A wire network of six cells at flux 1/3 per square

· · 1 1 · ·
· · 1 1 2 ·
· 3 3 · · ·
4 5 6 6 6 6
· 5 · · · ·

Equal digits mark the unit squares of one cell, and thin wires follow the cells' outlines. With f = 1/3 flux quanta per square, bound the lowest eigenvalue λ of (−i d/ds − a)², where a is the vector potential along a wire and junctions are Kirchhoff. In a superconductor, λ sets the Little–Parks shift of Tc.

Bounds are rounded outwards (lower ones down, upper ones up). Percentages come from the printed bounds.

From the picture's lower left corner, the junctions are at A(4, 4), B(2, 3), C(3, 3), D(4, 3), E(1, 2), F(2, 2), G(3, 2), H(1, 1), I(2, 1). A ring of length P whose flux is δ from an integer costs at least (2πδ/P)². Share out each wire's kinetic energy among rings:

cells enclosed | wires | P | flux | level | share | share×level ≥
1 | AB AD BC CD | 8 | 4/3 | π²/144 | 1/2 | 0.0342
2 | AD AD′ | 4 | 1/3 | π²/36 | 1/4 | 0.0685
3 | BC BE CG EF FG | 6 | 2/3 | π²/81 | 1/4 | 0.0304
4 | EH EH′ | 4 | 1/3 | π²/36 | 1/4 | 0.0685
5 | EF EH FI HI | 6 | 2/3 | π²/81 | 1/4 | 0.0304
6 | FG FI GI | 10 | 4/3 | π²/225 | 3/4 | 0.0328
3, 5, 6 | BC BE CG EH GI HI | 16 | 8/3 | π²/576 | 1/4 | 0.0042

No wire's shares may exceed 1 in all, and each wire collects share×level from every ring through it. The phase θ is for later.

wire | cells beside it | ℓ | θ = 2πf∫x dy | share used | cost per probability
AB | 1 | 5 | 0 | 1/2 | 0.0342
AD | 1, 2 | 1 | −8π/3 | 3/4 | 0.0342 + 0.0685 = 0.1027
AD′ | 2 | 3 | −10π/3 | 1/4 | 0.0685
BC | 1, 3 | 1 | 0 | 1 | 0.0342 + 0.0304 + 0.0042 = 0.0688
BE | 3 | 2 | −2π/3 | 1/2 | 0.0304 + 0.0042 = 0.0346
CD | 1 | 1 | 0 | 1/2 | 0.0342
CG | 3 | 1 | −2π | 1/2 | 0.0304 + 0.0042 = 0.0346
EF | 3, 5 | 1 | 0 | 1/2 | 0.0304 + 0.0304 = 0.0608
EH | 4, 5 | 1 | −2π/3 | 3/4 | 0.0685 + 0.0304 + 0.0042 = 0.1031
EH′ | 4 | 3 | 0 | 1/4 | 0.0685
FG | 3, 6 | 1 | 0 | 1 | 0.0304 + 0.0328 = 0.0632
FI | 5, 6 | 1 | −4π/3 | 1 | 0.0304 + 0.0328 = 0.0632
GI | 6 | 8 | −4π | 1 | 0.0328 + 0.0042 = 0.0370
HI | 5 | 3 | 2π/3 | 1/2 | 0.0304 + 0.0042 = 0.0346

The cheapest wire bounds the whole, so λ ≥ 0.0342, set by AB and CD. From above, London's trial state has constant modulus. If its phase winds (1, 0, 1, 0, 1, 1) times around the cells, its loop currents 2πj obey Kirchhoff's equations, with lengths as resistances and winding − flux as the source:

8j₁ − j₂ − j₃ = 1 − 4/3
−j₁ + 4j₂ = −1/3
−j₁ + 6j₃ − j₅ − j₆ = 1 − 2/3
4j₄ − j₅ = −1/3
−j₃ − j₄ + 6j₅ − j₆ = 1 − 2/3
−j₃ − j₅ + 10j₆ = 1 − 4/3

Thus j ≈ (−0.04707, −0.09510, 0.05190, −0.07122, 0.04845, −0.02330), and Σj×(right side) ≈ 0.11235. Times 4π², over the total length 32, this gives λ ≤ 0.1387. The windings (2, 0, 1, 0, 1, 1) give the next-lowest value, 0.1854.

Solving on each wire gives an exact count. The levels below k² number Σ⌊kℓ/π⌋ plus the negative pivots of the Hermitian matrix with diagonal Σ cot kℓ and off-diagonals −Σexp(iθ)/sin kℓ.

Here every kℓ is below π, so only the pivots count.

k | pivots, A to I | count
0.2925 | 4.26, 4.70, 7.40, 3.93, 8.00, 8.46, 2.13, 3.51, 0.0049 | 0
0.2926 | 4.26, 4.70, 7.40, 3.93, 8.00, 8.46, 2.13, 3.51, −0.00088 | 1

The count gives 0.085556 ≤ λ ≤ 0.085615. The rings reach 40% of that upper bound, and London's exceeds it by 62%.

The three methods at this and other fields:

flux f | rings' bound, best shares | λ | London's bound | windings
1/12 | 0.0319 | 0.0644 to 0.0645 | 0.0672 | (0, 0, 0, 0, 0, 0)
1/6 | 0.0385 | 0.0753 to 0.0754 | 0.0939 | (1, 0, 0, 0, 0, 1)
1/4 | 0.0356 | 0.0662 to 0.0663 | 0.121 | (1, 0, 0, 0, 1, 1)
1/3 | 0.0362 | 0.085556 to 0.085615 | 0.139 | (1, 0, 1, 0, 1, 1)
5/12 | 0.0409 | 0.0880 to 0.0881 | 0.145 | (2, 0, 1, 0, 1, 2)
1/2 | 0.0316 | 0.0492 to 0.0493 | 0.161 | (2, 0, 1, 1, 1, 2)